Two-mode Rabi model: which of two sectors lies lower

A doublet (σz = ±1, σ₊ = σ₋† = |↑⟩⟨↓|) couples to untruncated oscillators a and b. In units of a's quantum,
H = a†a + 0.75b†b + 2.5σz + 0.4(ab + a†b†)(σ₊ + σ₋).
E₁ is the lowest energy among the states that H connects to |0,0,↓⟩ (no quanta in a, none in b), and E₂ the same for |1,0,↓⟩. Enclose E₂ − E₁.

Bounds are rounded outwards (lower ones down, upper ones up), and pivots are rounded down. Gaps come from the printed numbers.

First sector. abσ₊ annihilates |0,0,↓⟩, and a†b†σ₊ and a†b†σ₋ alternately generate |0,0,↓⟩, |1,1,↑⟩, |2,2,↓⟩, |3,3,↑⟩, |4,4,↓⟩, …. In this chain d(n) = ⟨n|H|n⟩ and β(n) = ⟨n−1|H|n⟩², counting sites from 0.
|2j,2j,↓⟩: d(2j) = 2j + 0.75(2j) − 2.5 = 3.5j − 2.5, β(2j) = 0.16(2j)².
|2j+1,2j+1,↑⟩: d(2j+1) = (2j+1) + 0.75(2j+1) + 2.5 = 3.5j + 4.25, β(2j+1) = 0.16(2j+1)².
Thus d = −2.5, 4.25, 1, 7.75, 4.5, 11.25, 8, 14.75, … and β = 0, 0.16, 0.64, 1.44, 2.56, 4, 5.76, 7.84, ….

Second sector. abσ₊ annihilates |1,0,↓⟩, and a†b†σ₊ and a†b†σ₋ alternately generate |1,0,↓⟩, |2,1,↑⟩, |3,2,↓⟩, |4,3,↑⟩, |5,4,↓⟩, ….
|2j+1,2j,↓⟩: d(2j) = (2j+1) + 0.75(2j) − 2.5 = 3.5j − 1.5, β(2j) = 0.16(2j+1)(2j).
|2j+2,2j+1,↑⟩: d(2j+1) = (2j+2) + 0.75(2j+1) + 2.5 = 3.5j + 5.25, β(2j+1) = 0.16(2j+2)(2j+1).
Thus d = −1.5, 5.25, 2, 8.75, 5.5, 12.25, 9, 15.75, … and β = 0, 0.32, 0.96, 1.92, 3.2, 4.8, 6.72, 8.96, ….

In the first sector, ψ = (20, −1) has Σψ² = 401 and Σdψ² = −1000 + 4.25 = −995.75, and the links subtract 2(20√0.16) ≥ 16, so ⟨H⟩ ≤ (−995.75 − 16)/401 ≤ −2.523. For any weight q > 0, a link can lower the energy by at most qψ(n)² + (β/q)ψ(n−1)², by a completed square. So H ≥ diag R, with R(n) = d(n) − q(n) − β(n+1)/q(n+1) and q(0) = 0. In the second sector, q(2j) = 2j+1 and q(2j+1) = 2j+2 give, for n ≥ 1,
R(2j) = 3.5j − 1.5 − (2j+1) − 0.16(2j+1) = 1.18j − 2.66,
R(2j+1) = 3.5j + 5.25 − (2j+2) − 0.16(2j+2) = 1.18j + 2.93.
Beyond site 3, R(n) ≥ R(4) = −0.3 ≥ x = −1.551, so there the pivots of H − x, eliminated inwards by p(n) = d(n) − x − β(n+1)/p(n+1), are at least q(n). From q(4) = 5, rounding down:
p(3): 10.301 − 3.2/5 → 9.661
p(2): 3.551 − 1.92/9.661 → 3.352
p(1): 6.801 − 0.96/3.352 → 6.514
p(0): 0.051 − 0.32/6.514 → 0.001
All are positive, so E₂ ≥ −1.551 > −2.523 ≥ E₁.

Conversely, for E₂, ψ = (50, −4, 1) has Σψ² = 2517 and Σdψ² = −3750 + 84 + 2 = −3664, and the links subtract 2(200√0.32 + 4√0.96) ≥ 234.1, so ⟨H⟩ ≤ (−3664 − 234.1)/2517 ≤ −1.548. For E₁, q(2j) = 1.6(2j) and q(2j+1) = 1.6(2j+1) give
R(2j) = 3.5j − 2.5 − 1.6(2j) − 0.1(2j+1) = 0.1j − 2.6,
R(2j+1) = 3.5j + 4.25 − 1.6(2j+1) − 0.1(2j+2) = 0.1j + 2.45.
Beyond site 3, R(n) ≥ R(4) = −2.4 ≥ x = −2.526, and from q(4) = 6.4:
p(3): 10.276 − 2.56/6.4 → 9.876
p(2): 3.526 − 1.44/9.876 → 3.38
p(1): 6.776 − 0.64/3.38 → 6.586
p(0): 0.026 − 0.16/6.586 → 0.001
Hence 0.972 ≤ E₂ − E₁ ≤ −1.548 + 2.526 = 0.978.

With more digits, and the two gaps' sum relative to the splitting of about 0.975:
last site kept | E₁ | E₂ | both gaps/splitting | decided | time
1 | [−2.52434, −2.52362] | [−1.5494, −1.5470] | 0.0032 | yes | 6 ms
2 | [−2.524332, −2.524269] | [−1.54934, −1.54901] | 4.0e-4 | yes | 6 ms
3 | [−2.5242982, −2.5242969] | [−1.5491356, −1.5491276] | 9.5e-6 | yes | 8 ms
So 0.9751613 ≤ E₂ − E₁ ≤ 0.9751706 from the last row, against 1 without the coupling. The last row's upper states have ⟨a†a⟩ ≈ 0.00409, ⟨b†b⟩ ≈ 0.00409 and ⟨σz⟩ ≈ −0.993, against ⟨a†a⟩ ≈ 1.01, ⟨b†b⟩ ≈ 0.00879 and ⟨σz⟩ ≈ −0.985 (uncertified).

With the couplings scaled by λ:
λ | E₂ − E₁
0.25 | [0.998, 0.999]
0.5 | [0.994, 0.995]
0.75 | [0.986, 0.987]
1 | [0.975, 0.976]
1.25 | [0.960, 0.961]
1.5 | [0.940, 0.941]
2 | [0.878, 0.879]